Three biased qubits on a triangle with YY coupling, and one mode with transverse coupling

With Pauli matrices X, Y, Z and an untruncated oscillator a, in units of a's quantum,
H = 0.1(X₁ + X₂ + X₃) + 0.5(Z₁ + Z₂) + Z₃ − 0.25(Y₁Y₂ + Y₁Y₃ + Y₂Y₃) + a†a + 0.4(X₁ − X₂ + X₃)(a + a†).
Bound the ground energy E from below, by sums of squares and by constraints on the ground state's moments.

Bounds are rounded outwards (lower ones down, upper ones up). Gaps and percentages come from the printed numbers.

H is real. A Ritz state with up to 12 quanta gives E ≤ −2.45382246, which is S ≈ 0.344 below the uncoupled level at −2.110. Dropping the square A†A with A = 0.4(X₁ − X₂ + X₃) + a leaves −0.48 + 0.1(X₁ + X₂ + X₃) + 0.5(Z₁ + Z₂) + Z₃ + 0.32(X₁X₂ − X₁X₃ + X₂X₃) − 0.25(Y₁Y₂ + Y₁Y₃ + Y₂Y₃), so E ≥ −2.7977, a gap of 1.0 S.

Any other squares A†A may be dropped too, if what remains acts on the qubits alone. Letting A combine a, a† and qubit operators of the same symmetry gives −2.4799, closing 92% of that gap. Further terms in A, the best pair first, with the runners-up in brackets:
X₁X₃a and X₁X₃a†: −2.45441, 99.8% closed (in their place, the pair with X₁X₂a would reach about −2.45491 and that with X₂X₃a −2.45610).

Allowing every A that is linear in the oscillator is the same as minimizing ⟨H⟩ over moments of degree 2 with all ⟨A†A⟩ ≥ 0, and gives −2.45382248. An eigenstate also has ⟨[H, O]⟩ = 0.
A ground state has ⟨O†[H, O]⟩ ≥ 0 as well, since O cannot lower its energy. One case limits the fourth moment:
O = a²: ⟨0.8(X₁a†²a − X₂a†²a + X₃a†²a) + 2a†²a²⟩ ≤ 0.

With O running over the products whose commutator fits the degree, and ⟨Oᵢ†[H, Oⱼ]⟩ a positive matrix, these constraints leave the bound at −2.45382248, a gap of 5.8e-8 S, both at degree 2 (199 moments, 0.8 s) and at degree 4 (491 moments, 10 s). The solver's residuals are bounded with the ground state's ‖aᵏψ‖ ≤ 1.2ᵏ, which follows from taking those powers for O. Maximizing ⟨H⟩ under all the constraints gives E ≤ −2.4538157 with no trial state.

With ⟨H⟩ held below the Ritz bound, the squares and commutators of degree 4, with the limits on fourth moments, enclose these moments of the equal mixture of ground states:
moment | optimum with squares of degree 2 (uncertified) | proved
⟨X₁⟩ | −0.335 | [−0.3354, −0.3353]
⟨Z₁⟩ | −0.702 | [−0.7019, −0.7018]
⟨X₂⟩ | 0.172 | [0.1722, 0.1723]
⟨Z₂⟩ | −0.720 | [−0.7203, −0.7202]
⟨X₃⟩ | −0.246 | [−0.2457, −0.2456]
⟨Z₃⟩ | −0.844 | [−0.8439, −0.8438]
⟨Y₁Y₂⟩ | 0.252 | [0.2523, 0.2524]
⟨Y₁Y₃⟩ | 0.154 | [0.1536, 0.1537]
⟨Y₂Y₃⟩ | 0.193 | [0.1934, 0.1935]